Testing a trial state with one node for a sum of exponentials

(a) A particle in three dimensions has H = −∇² + V with V = −36e^(−r) + 6e^(−2r) (ħ²/2m = 1). E₀ < E₁ < … are its levels among s states. On u = rψ, with u(0) = 0, H acts as −u″ + Vu. Put z = 1 − e^(−r) ∈ (0, 1), so that z′ = 1 − z and V = −30 + 24z + 6z². The state u = (z − 9/16)φ with φ = z e^(−2r) has as many nodes as the eigenfunction of E₁, and mean energy C. Prove or refute the claim E₁ ≤ C.
(b) As in (a), with V = −60e^(−r) + 6e^(−2r) (which becomes −54 + 48z + 6z²) and u = (z − 9/20)φ in place of (z − 9/16)φ.

Bounds are rounded outwards (lower ones down, upper ones up), and C is rounded towards E₁. Gaps and percentages come from the rounded numbers as printed.

(a) The variational principle covers the trial state only if it is orthogonal to the exact lowest state. Here u′/φ = −9/(16z) + 59/16 − 4z. Averaging over the normalized φ², ⟨zⁿ⁺¹⟩/⟨zⁿ⟩ = (n + 3)/(n + 7), so ⟨1/z²⟩ = 15, ⟨1/z⟩ = 3, ⟨z⟩ = 3/7, ⟨z²⟩ = 3/14, ⟨z³⟩ = 5/42 and ⟨z⁴⟩ = 1/14. Then
  norm = ⟨81/256 − 9z/8 + z²⟩ = 81/256 − 27/56 + 3/14 = 87/1792
  kinetic = ⟨81/(256z²) − 531/(128z) + 4633/256 − 59z/2 + 16z²⟩ = 1215/256 − 1593/128 + 4633/256 − 177/14 + 24/7 = 1061/896
  potential = ⟨−1215/128 + 1323z/32 − 7053z²/128 + 69z³/4 + 6z⁴⟩ = −1215/128 + 567/32 − 21159/1792 + 115/56 + 3/7 = −1969/1792
so C = (1061/896 − 1969/1792)/(87/1792) = 51/29 > 1.75.

Let ξ = P exp(−∫W dr) have one node. States that vanish at ξ's node form a subspace of codimension one, on which Barta's argument works on each side, so E₁ ≥ inf U with U = Hξ/ξ = V + W′ − W² + (2WP′ − P″)/P. W is chosen to cancel the pole, and primes mean d/dr. Take P = z − 7/15 and W = 10z/3 − 259/(270z). Then
  2WP′ − P″ = −259/(135z) + 394/135 + 17z/3 − 20z²/3 = (37/(9z) + 23/9 − 20z/3)(z − 7/15)
  V + W′ − W² = 2849/(72900z²) − 259/(270z) − 1642/81 + 62z/3 − 46z²/9
  U = 2849/(72900z²) + 851/(270z) − 1435/81 + 14z − 46z²/9
  z²(U + 47/8) = 2849/72900 + 851z/270 − 7673z²/648 + 14z³ − 46z⁴/9 = (z − 2/3)²[z(194/27 − 46z/9) + 7/648] + (833/24300 − 11z/405) ≥ 0
so E₁ ≥ −47/8 > −5.88.

A second Ritz value is always an upper bound. Take φ = z e^(−r) and the orthogonal χ = (z − 3/5)φ. Matrix elements are taken as (g, Hh) = ∫(g′h′ + Vgh). Averaging over the normalized φ², ⟨zⁿ⁺¹⟩/⟨zⁿ⟩ = (n + 3)/(n + 5), so ⟨1/z²⟩ = 6, ⟨1/z⟩ = 2, ⟨z⟩ = 3/5, ⟨z²⟩ = 2/5, ⟨z³⟩ = 2/7 and ⟨z⁴⟩ = 3/14. Then
  (φ, Hφ) = ⟨1/z² − 4/z − 26 + 24z + 6z²⟩ = 6 − 8 − 26 + 72/5 + 12/5 = −56/5
  (φ, Hχ) = ⟨−3/(5z²) + 22/(5z) + 43/5 − 192z/5 + 102z²/5 + 6z³⟩ = −18/5 + 44/5 + 43/5 − 576/25 + 204/25 + 12/7 = 111/175
  (χ, Hχ) = ⟨9/(25z²) − 96/(25z) + 76/25 + 636z/25 − 1191z²/25 + 84z³/5 + 6z⁴⟩ = 54/25 − 192/25 + 76/25 + 1908/125 − 2382/125 + 24/5 + 9/7 = −163/875
  ‖χ‖² = ⟨9/25 − 6z/5 + z²⟩ = 9/25 − 18/25 + 2/5 = 1/25
The Ritz values solve (E + 56/5)(E + 163/35) = 12321/1225, so E₀ ≤ −111/14 − √((229/70)² + 12321/1225) < −12.48 and E₁ ≤ −111/14 + √((229/70)² + 12321/1225) < −3.37. That is less than C, so the claim is true here.

So −5.88 ≤ E₁ ≤ −3.37, a gap of 30% of the spacing E₁ − E₀ (8.37). Numerically (uncertified) E₁ ≈ −4.824. On the same scale the lower bound misses it by 13%, and the upper by 17%.

(b) Here u′/φ = −9/(20z) + 67/20 − 4z. Averaging over the normalized φ², ⟨zⁿ⁺¹⟩/⟨zⁿ⟩ = (n + 3)/(n + 7), so ⟨1/z²⟩ = 15, ⟨1/z⟩ = 3, ⟨z⟩ = 3/7, ⟨z²⟩ = 3/14, ⟨z³⟩ = 5/42 and ⟨z⁴⟩ = 1/14. Then
  norm = ⟨81/400 − 9z/10 + z²⟩ = 81/400 − 27/70 + 3/14 = 87/2800
  kinetic = ⟨81/(400z²) − 603/(200z) + 5929/400 − 134z/5 + 16z²⟩ = 243/80 − 1809/200 + 5929/400 − 402/35 + 24/7 = 1061/1400
  potential = ⟨−2187/200 + 1458z/25 − 19197z²/200 + 213z³/5 + 6z⁴⟩ = −2187/200 + 4374/175 − 57591/2800 + 71/14 + 3/7 = −113/112
so C = (1061/1400 − 113/112)/(87/2800) = −703/87 > −8.1.

Take P = z − 5/12 and W = −95/(96z) − 5/24 + 5z. Then
  2WP′ − P″ = −95/(48z) + 41/16 + 113z/12 − 10z² = (19/(4z) + 21/4 − 10z)(z − 5/12)
  V + W′ − W² = 95/(9216z²) − 1615/(1152z) − 22549/576 + 541z/12 − 19z²
  U = 95/(9216z²) + 3857/(1152z) − 19525/576 + 421z/12 − 19z²
  z²(U + 73/5) = 95/9216 + 3857z/1152 − 55577z²/2880 + 421z³/12 − 19z⁴ = (z − 5/12)²[z(77/4 − 19z) + 41/960] + 5/1728 + z/24 ≥ 0
so E₁ ≥ −73/5 = −14.6.

Take φ = z e^(−3r/2) and the orthogonal χ = (z − 1/2)φ. Averaging over the normalized φ², ⟨zⁿ⁺¹⟩/⟨zⁿ⟩ = (n + 3)/(n + 6), so ⟨1/z²⟩ = 10, ⟨1/z⟩ = 5/2, ⟨z⟩ = 1/2, ⟨z²⟩ = 2/7, ⟨z³⟩ = 5/28 and ⟨z⁴⟩ = 5/42. Then
  (φ, Hφ) = ⟨1/z² − 5/z − 191/4 + 48z + 6z²⟩ = 10 − 25/2 − 191/4 + 24 + 12/7 = −687/28
  (φ, Hχ) = ⟨−1/(2z²) + 9/(2z) + 123/8 − 277z/4 + 45z² + 6z³⟩ = −5 + 45/4 + 123/8 − 277/8 + 90/7 + 15/14 = 13/14
  (χ, Hχ) = ⟨1/(4z²) − 13/(4z) + 9/16 + 173z/4 − 353z²/4 + 42z³ + 6z⁴⟩ = 5/2 − 65/8 + 9/16 + 173/8 − 353/14 + 15/2 + 5/7 = −7/16
  ‖χ‖² = ⟨1/4 − z + z²⟩ = 1/4 − 1/2 + 2/7 = 1/28
The Ritz values solve (E + 687/28)(E + 49/4) = 169/7, so E₀ ≤ −515/28 − √((43/7)² + 169/7) < −26.2 and E₁ ≤ −515/28 + √((43/7)² + 169/7) = 2√758/7 − 515/28 < −10.5. That is less than C, so the claim is true here.

So −14.6 ≤ E₁ ≤ −10.5, a gap of 29% of the spacing E₁ − E₀ (14.2). Numerically (uncertified) E₁ ≈ −13.10. On the same scale the lower bound misses it by 11%, and the upper by 18%.